The order of levels in a quadratic-plus-cubic potential in three dimensions

(a) A particle in three dimensions has H = −∇² + V with V = r³ + r²/2 (ħ²/2m = 1). Let E(n, ℓ) be the level with n radial nodes and angular momentum ℓ ≥ 0. Place E(1, 1) among the nodeless levels E(0, ℓ).
(b) Place E(1, 2) among the nodeless levels E(0, ℓ). The rest is as in (a).

Bounds are rounded outwards (lower ones down, upper ones up). Percentages come from the rounded numbers as printed.

(a) Sector ℓ = 1. Writing ψ = rYf(r), with Y a spherical harmonic, makes f a radial function in 5 dimensions, with ∇²f = f″ + 4f′/r and weight r⁴. The harmonic potential V₀ = 25r²/9 has levels eₙ = (5/3)(4n + 5). Since
  V − V₀ + 9/5 = r³ − 41r²/18 + 9/5 = r(r − 3/2)² + (45/64)(r − 8/5)² + 11r²/576 ≥ 0
min–max gives E(1, 1) ≥ 15 − 9/5 = 66/5.

Take φ = r³ e^(−9r/2) and the orthogonal χ = (r − 11/9)φ. Matrix elements are taken as (g, Hh) = ∫(g′h′ + Vgh). Averaging over the normalized φ², ⟨rⁿ⁺¹⟩/⟨rⁿ⟩ = (n + 11)/9, so ⟨1/r²⟩ = 9/10, ⟨1/r⟩ = 9/10, ⟨r⟩ = 11/9, ⟨r²⟩ = 44/27, ⟨r³⟩ = 572/243, ⟨r⁴⟩ = 8008/2187 and ⟨r⁵⟩ = 40040/6561. Then
  (φ, Hφ) = ⟨r³ + r²/2 + 81/4 − 27/r + 9/r²⟩ = 572/243 + 22/27 + 81/4 − 243/10 + 81/10 = 35083/4860
  (φ, Hχ) = ⟨r⁴ − 13r³/18 − 11r²/18 + 81r/4 − 225/4 + 45/r − 11/r²⟩ = 8008/2187 − 3718/2187 − 242/243 + 99/4 − 225/4 + 81/2 − 99/10 = 479/7290
  (χ, Hχ) = ⟨r⁵ − 35r⁴/18 + 22r³/81 + 6803r²/324 − 171r/2 + 493/4 − 209/(3r) + 121/(9r²)⟩ = 40040/6561 − 140140/19683 + 12584/19683 + 74833/2187 − 209/2 + 493/4 − 627/10 + 121/10 = 783149/393660
  ‖χ‖² = ⟨r² − 22r/9 + 121/81⟩ = 44/27 − 242/81 + 121/81 = 11/81
The Ritz values solve (E − 35083/4860)(E − 783149/53460) = 229441/7217100, so E(0, 1) ≤ 584531/53460 − √((33103/8910)² + 229441/7217100) < 7.22 and E(1, 1) ≤ 584531/53460 + √((33103/8910)² + 229441/7217100) < 14.66.

Sector ℓ = 2, where ψ = r²f(r) times a harmonic and the weight is r⁶. The state f = e^(−a²r²/2) has ⟨rⁿ⁺²⟩/⟨rⁿ⟩ = (n + 7)/(2a²) and ⟨r⟩ = 16/(5√π·a), and kinetic energy 7a²/2. So ⟨H⟩ = 7a²/2 + 64/(5√π·a³) + 7/(4a²), which has a minimum near a = 1.30, and a = 4/3 gives E(0, 2) ≤ 56/9 + 27/(5√π) + 63/64 < 10.26.

Sector ℓ = 4, where ψ = r⁴f(r) times a harmonic and the weight is r¹⁰. Here H ≥ inf U with U = V + div W − W² and div W = W′ + 10W/r. For W = 7r/4,
  div W = 77/4 and W² = 49r²/16
  U = r³ − 41r²/16 + 77/4
  U − 251/15 = r³ − 41r²/16 + 151/60 = r(r − 7/4)² + (15/16)(r − 49/30)² + 1/64 ≥ 0
so E(0, 4) ≥ 251/15 > 16.73.

So E(0, 2) < E(1, 1) < E(0, 4), with 13.20 ≤ E(1, 1) ≤ 14.66, a width of 21% of its numerical height above E(0, 1). These bounds don't place E(0, 3). Numerically (uncertified), E(1, 1) ≈ 14.035, E(0, 1) ≈ 7.000, E(0, 2) ≈ 10.225, E(0, 3) ≈ 13.603 and E(0, 4) ≈ 17.108.

(b) Sector ℓ = 2. Writing ψ = r²Yf(r), with Y a spherical harmonic, makes f a radial function in 7 dimensions, with ∇²f = f″ + 6f′/r and weight r⁶. Let ξ = P exp(−∫W dr) have one node. States that vanish at ξ's node form a subspace of codimension one, on which Barta's argument works on each side, so E(1, 2) ≥ inf U with U = Hξ/ξ = V + div W − W² + (2WP′ − ∇²P)/P and div W = W′ + 6W/r. W is chosen to cancel the pole, and primes mean d/dr. Take P = r − 7/5 and W = 2r − 23/35. Then
  2WP′ − ∇²P = 4r − 46/35 − 6/r = (4 + 30/(7r))(r − 7/5)
  V + div W − W² = r³ − 7r²/2 + 92r/35 + 16621/1225 − 138/(35r)
  U = r³ − 7r²/2 + 92r/35 + 21521/1225 + 12/(35r)
  r(U − 339/20) = r⁴ − 7r³/2 + 92r²/35 + 3029r/4900 + 12/35 = (r² − 7r/4 − 1/4)² + (37/560)(r − 2)² + 73r/9800 + 9/560 ≥ 0
so E(1, 2) ≥ 339/20 = 16.95.

Take φ = r⁵ e^(−6r) and the orthogonal χ = (r − 17/12)φ. Averaging over the normalized φ², ⟨rⁿ⁺¹⟩/⟨rⁿ⟩ = (n + 17)/12, so ⟨1/r²⟩ = 3/5, ⟨1/r⟩ = 3/4, ⟨r⟩ = 17/12, ⟨r²⟩ = 17/8, ⟨r³⟩ = 323/96, ⟨r⁴⟩ = 1615/288 and ⟨r⁵⟩ = 11305/1152. Then
  (φ, Hφ) = ⟨r³ + r²/2 + 36 − 60/r + 25/r²⟩ = 323/96 + 17/16 + 36 − 45 + 15 = 1001/96
  (φ, Hχ) = ⟨r⁴ − 11r³/12 − 17r²/24 + 36r − 117 + 115/r − 425/(12r²)⟩ = 1615/288 − 3553/1152 − 289/192 + 51 − 117 + 345/4 − 85/4 = 7/384
  (χ, Hχ) = ⟨r⁵ − 7r⁴/3 + 85r³/144 + 10657r²/288 − 174r + 1181/4 − 2465/(12r) + 7225/(144r²)⟩ = 11305/1152 − 11305/864 + 27455/13824 + 181169/2304 − 493/2 + 1181/4 − 2465/16 + 1445/48 = 29569/13824
  ‖χ‖² = ⟨r² − 17r/6 + 289/144⟩ = 17/8 − 289/72 + 289/144 = 17/144
The Ritz values solve (E − 1001/96)(E − 29569/1632) = 49/17408, so E(0, 2) ≤ 23293/1632 − √((523/136)² + 49/17408) < 10.43 and E(1, 2) ≤ 23293/1632 + √((523/136)² + 49/17408) < 18.12.

Sector ℓ = 3, where ψ = r³f(r) times a harmonic and the weight is r⁸. The state f = e^(−a²r²/2) has ⟨rⁿ⁺²⟩/⟨rⁿ⟩ = (n + 9)/(2a²) and ⟨r⟩ = 128/(35√π·a), and kinetic energy 9a²/2. So ⟨H⟩ = 9a²/2 + 128/(7√π·a³) + 9/(4a²), which has a minimum near a = 1.33, and a = 4/3 gives E(0, 3) ≤ 8 + 54/(7√π) + 81/64 < 13.62.

Sector ℓ = 5, where ψ = r⁵f(r) times a harmonic and the weight is r¹². Here H ≥ inf U with U = V + div W − W² and div W = W′ + 12W/r. For W = 7r/4,
  div W = 91/4 and W² = 49r²/16
  U = r³ − 41r²/16 + 91/4
  U − 101/5 = r³ − 41r²/16 + 51/20 = r(r − 7/4)² + (15/16)(r − 49/30)² + 47/960 ≥ 0
so E(0, 5) ≥ 101/5 = 20.2.

So E(0, 3) < E(1, 2) < E(0, 5), with 16.95 ≤ E(1, 2) ≤ 18.12, a width of 16% of its numerical height above E(0, 2). These bounds don't place E(0, 4). Numerically (uncertified), E(1, 2) ≈ 17.614, E(0, 2) ≈ 10.225, E(0, 3) ≈ 13.603, E(0, 4) ≈ 17.108 and E(0, 5) ≈ 20.722.